Barta and Temple with polynomials for a Coulomb-plus-quadratic potential in a ball

(a) A particle in the unit ball, with ψ = 0 on the boundary, has H = −∇² + V with V = −6/r − 8r² (ħ²/2m = 1). E₀ is its lowest energy with angular momentum ℓ = 2. Enclose E₀.
(b) As in (a), with V = −6/r − 20r².

Bounds are rounded outwards (lower ones down, upper ones up), the second level without V is rounded down, and energy variances are rounded up. Gaps and percentages come from the rounded numbers as printed.

(a) Writing ψ = r²Yf(r), with Y a spherical harmonic, makes f a radial function in 7 dimensions, with ∇²f = f″ + 6f′/r and weight r⁶.

If f > 0 inside, Barta's inequality gives E₀ ≥ inf U, where U = Hf/f.

For f = (1 − r)(1 − 3r/4) = 1 − 7r/4 + 3r²/4, Hf = 9/(2r) − 9r/2 − 8r² + 14r³ − 6r⁴, and
  r(4 − 3r)(U − 151/8) = 18 − 115r/2 + 453r²/8 − 32r³ + 24r⁴ = (r − 2/3)²(297/40 + 24r²) + (578/15)(r − 21/34)² ≥ 0
so E₀ ≥ 151/8 = 18.875.

Without V the second level of this sector is j² > 82, with j the second zero of the Bessel function of order 5/2. As for hydrogen, −(1/8)∇² − 6/r ≥ −1²/(1/8) = −8, which leaves 7/8 of the kinetic energy. As
  V + 6/r + 8 = 8 − 8r² = 8(1 − r²) ≥ 0
H's second level is E₁ ≥ 287/4 − 8 − 8 > 55 = ρ. If E₁ ≥ ρ, then (H − E₀)(H − ρ) ≥ 0, so a state of mean energy η < ρ and variance σ² gives Temple's bounds η − σ²/(ρ − η) ≤ E₀ ≤ η.

For f = 1 − 7r/4 + 3r²/4, (H − 20)f = 9/(2r) − 20 + 61r/2 − 23r² + 14r³ − 6r⁴. Averaging over the normalized measure, ⟨rⁿ⟩ = 7/(n + 7). Then
  ‖f‖² = ⟨1 − 7r/2 + 73r²/16 − 21r³/8 + 9r⁴/16⟩ = 1 − 49/16 + 511/144 − 147/80 + 63/176 = 13/1980
  (f, (H − 20)f) = ⟨9/(2r) − 223/8 + 551r/8 − 731r²/8 + 617r³/8 − 191r⁴/4 + 21r⁵ − 9r⁶/2⟩ = 21/4 − 223/8 + 3857/64 − 5117/72 + 4319/80 − 1337/44 + 49/4 − 63/26 = −313/411840
  ‖(H − 20)f‖² = ⟨81/(4r²) − 180/r + 1349/2 − 1427r + 7905r²/4 − 2017r³ + 1623r⁴ − 1010r⁵ + 472r⁶ − 168r⁷ + 36r⁸⟩ = 567/20 − 210 + 1349/2 − 9989/8 + 18445/12 − 14119/10 + 11361/11 − 3535/6 + 3304/13 − 84 + 84/5 = 47/3432
so η = 20 + (−313/411840)/(13/1980) = 53767/2704 and σ² = (47/3432)/(13/1980) − (313/2704)² < 2.08. Thus E₀ ≥ 53767/2704 − 2.08/(55 − 53767/2704) > 19.825.

So 19.825 ≤ E₀ ≤ 19.885, a gap of 0.18% of the kinetic energy (33.3). Numerically (uncertified) E₀ ≈ 19.8669. On the same scale the lower bounds 18.875 and 19.825 miss it by 3.0% and 0.13%, and the upper by 0.054%.

(b) For f = (1 − r)(1 − 2r/3) = 1 − 5r/3 + 2r²/3, Hf = 4/r + 2/3 − 4r − 20r² + 100r³/3 − 40r⁴/3, and
  r(1 − r)(3 − 2r)(U − 25/2) = 12 − 71r/2 + 101r²/2 − 85r³ + 100r⁴ − 40r⁵ = (r − 3/4)²[(1 − r)(5/2 + 40r²) + 935/288] + (5329/288)(r − 201/292)² ≥ 0
so E₀ ≥ 25/2 = 12.5.

For f = (1 − r)(1 − r/3 − r²/3) = 1 − 4r/3 + r³/3, Hf = 2/r + 8 − 8r − 22r² + 80r³/3 − 20r⁵/3, and
  r(3 − r − r²)(U − 55/4) = 6 − 45r/4 + 79r²/4 − 185r³/4 + 20r⁴ + 20r⁵ = (r − 7/10)²(296/25 + 223r/20 + 48r² + 20r³) + (124/625 − 11r/80) ≥ 0
so E₀ ≥ 55/4 = 13.75.

As for hydrogen, −(1/8)∇² − 6/r ≥ −1²/(1/8) = −8, which leaves 7/8 of the kinetic energy. As
  V + 6/r + 20 = 20 − 20r² = 20(1 − r²) ≥ 0
H's second level is E₁ ≥ 287/4 − 8 − 20 > 43 = ρ.

For f = 1 − 4r/3 + r³/3, (H − 15)f = 2/r − 7 + 12r − 22r² + 65r³/3 − 20r⁵/3. Averaging over the normalized measure, ⟨rⁿ⟩ = 7/(n + 7). Then
  ‖f‖² = ⟨1 − 8r/3 + 16r²/9 + 2r³/3 − 8r⁴/9 + r⁶/9⟩ = 1 − 7/3 + 112/81 + 7/15 − 56/99 + 7/117 = 592/57915
  (f, (H − 15)f) = ⟨2/r − 29/3 + 64r/3 − 112r²/3 + 146r³/3 − 224r⁴/9 − 14r⁵ + 145r⁶/9 − 20r⁸/9⟩ = 7/3 − 29/3 + 56/3 − 784/27 + 511/15 − 1568/99 − 49/6 + 1015/117 − 28/27 = −151/38610
  ‖(H − 15)f‖² = ⟨4/r² − 28/r + 97 − 256r + 1616r²/3 − 2494r³/3 + 2932r⁴/3 − 860r⁵ + 2785r⁶/9 + 880r⁷/3 − 2600r⁸/9 + 400r¹⁰/9⟩ = 28/5 − 98/3 + 97 − 224 + 11312/27 − 8729/15 + 20524/33 − 1505/3 + 19495/117 + 440/3 − 3640/27 + 2800/153 = 796/65637
so η = 15 + (−151/38610)/(592/57915) = 17307/1184 and σ² = (796/65637)/(592/57915) − (453/1184)² < 1.05. Thus E₀ ≥ 17307/1184 − 1.05/(43 − 17307/1184) > 14.580.

So 14.580 ≤ E₀ ≤ 14.618, a gap of 0.11% of the kinetic energy (33.3). Numerically (uncertified) E₀ ≈ 14.6072. On the same scale the lower bounds 12.500, 13.750 and 14.580 miss it by 6.3%, 2.6% and 0.082%, and the upper by 0.032%.